The hyperfine ground state of an organic radical with 17 nuclei

A spin 1/2, S₁, has H = Σ A S₁·I (model values, MHz) with 2 × ¹H (I = 1/2, A = 60), 1 × ¹H (I = 1/2, A = 8), 6 × ¹⁴N (I = 1, A = 6), 2 × ¹H (I = 1/2, A = 1) and 6 × ¹⁴N (I = 1, A = −24). Bound the lowest energy E₀.

Bounds are rounded outwards (lower ones down, upper ones up), term by term in the sums for δ and for the coupled state. Errors come from the printed bounds.

E₀ is at least the sum of the minima of H's parts, and for spins a ≤ b a dot product lies between −a(b+1) and ab. Nucleus by nucleus, E₀ ≥ −2×60×(1/2)×(1/2 + 1) − 8×(1/2)×(1/2 + 1) − 6×6×(1/2)×(1 + 1) − 2×1×(1/2)×(1/2 + 1) − 6×24×(1/2)×1 = −205.5.

Call the groups' total spins S₂ to S₆. A star of bonds has no sign problem, so by Perron–Frobenius the ground state has each at its largest size, K = 2×1/2 = 1 for S₂, 1/2 for S₃, 6×1 = 6 for S₄, 2×1/2 = 1 for S₅ and 6×1 = 6 for S₆. Lieb–Mattis gives its total spin, S = |1 + 1/2 + 6 + 1 − 6 − 1/2| = 2. The collinear state gives E₀ ≤ −(1/2)×(60×1 + 8×1/2 + 6×6 + 1×1 + 24×6) = −122.5, and group by group E₀ ≥ −60×(1/2)×(1 + 1) − 8×(1/2)×(1/2 + 1) − 6×(1/2)×(6 + 1) − 1×(1/2)×(1 + 1) − 24×(1/2)×6 = −160.

Slice the couplings into nested layers, each with one coupling to a sum of spins S(…):
  52 S₁·S₂ ≥ −52×(1/2)×(1 + 1) = −52
  2 S₁·S(2,3) ≥ −2×(1/2)×(3/2 + 1) = −2.5
  5 S₁·S(2,3,4) ≥ −5×(1/2)×(15/2 + 1) = −21.25
  S₁·S(2,3,4,5) ≥ −1×(1/2)×(17/2 + 1) = −4.75
  −24 S₁·S₆ ≥ −24×(1/2)×6 = −72
So E₀ ≥ −152.5.

The negative couplings give at least −72, and the positive ones can be treated better. For spin 1/2 and A > 0 the ground state has every group up and the central spin down, mixed with single flip-flops. Its energy is −ΣAK/2 − δ, where the secular equation reads δ = Σ A²K/(2ΣAK + 2δ − A). Here 2ΣAK = 202 and A²K = 60²×1 = 3600, 8²×1/2 = 32, 6²×6 = 216, 1²×1 = 1. The right side falls with δ, so upper and lower bounds alternate, starting from half the largest A:
  δ ≤ 30 gives δ ≥ 3600/202 + 32/254 + 216/256 + 1/261 ≥ 17.82 + 0.12 + 0.84 + 0.003 = 18.783
  δ ≥ 18.783 gives δ ≤ 3600/179.566 + 32/231.566 + 216/233.566 + 1/238.566 ≤ 20.05 + 0.14 + 0.93 + 0.005 = 21.125
  δ ≤ 21.125 gives δ ≥ 3600/184.25 + 32/236.25 + 216/238.25 + 1/243.25 ≥ 19.538 + 0.135 + 0.906 + 0.004 = 20.583
  δ ≥ 20.583 gives δ ≤ 3600/183.166 + 32/235.166 + 216/237.166 + 1/242.166 ≤ 19.655 + 0.137 + 0.911 + 0.005 = 20.708
So E₀ ≥ −72 − (202/4 + 20.708) = −143.208.

From above, couple spins of sizes a and b to c (a ⊗ b → c), step by step. In a coupled state Sᵢ acts as gᵢS(X) (projection theorem), with g = 1 at first. Joining X to Y adds the energy G times the product S(X)·S(Y), where G = Σ A gᵢgⱼ over the bonds between them:
  Align S(1,6) to 13/2: g = 1/13 for spin 1/2 and 12/13 for spin 6, inner bonds −24×3 = −72.
  Align S(3,4) to 13/2: g = 1/13 for spin 1/2 and 12/13 for spin 6.
  S(1,6) with S₂, 13/2 ⊗ 1 → 11/2: product (35.75 − 48.75 − 2)/2 = −7.5, G = 60×(1/13) = 60/13, energy −450/13; g scales by (48.75 − 7.5)/35.75 = 15/13 and −2/13.
  S(1,2,6) with S(3,4), 11/2 ⊗ 13/2 → 1: product (2 − 35.75 − 48.75)/2 = −41.25, G = 8×(1/13)×(15/169) + 6×(15/169)×(12/13) = 1200/2197, energy < −22.5307; g scales by (35.75 − 41.25)/2 = −11/4 and 15/4.
  S(1,2,3,4,6) with S₅, 1 ⊗ 1 → 2: product (6 − 2 − 2)/2 = 1, G = 1×(−165/676) = −165/676, energy −165/676.
So E₀ ≤ −72 − 450/13 − 22.5307 − 165/676 < −129.39, with S = 2.

Diagonalizing 394 states certifies −134.80 ≤ E₀ ≤ −134.79 MHz. Measured from the upper end, and relative to the 12.29 that it gains below the collinear state, the errors are 575% for nuclei, 205% for groups, 144% for layers, 68% for δ and 44% for the coupled state. At total Sᶻ = 2, ⟨Sᶻ⟩ ≈ −0.280 for S₁, 0.561 for S₂, 0.331 for S₃, 4.145 for S₄, 0.941 for S₅ and −3.698 for S₆.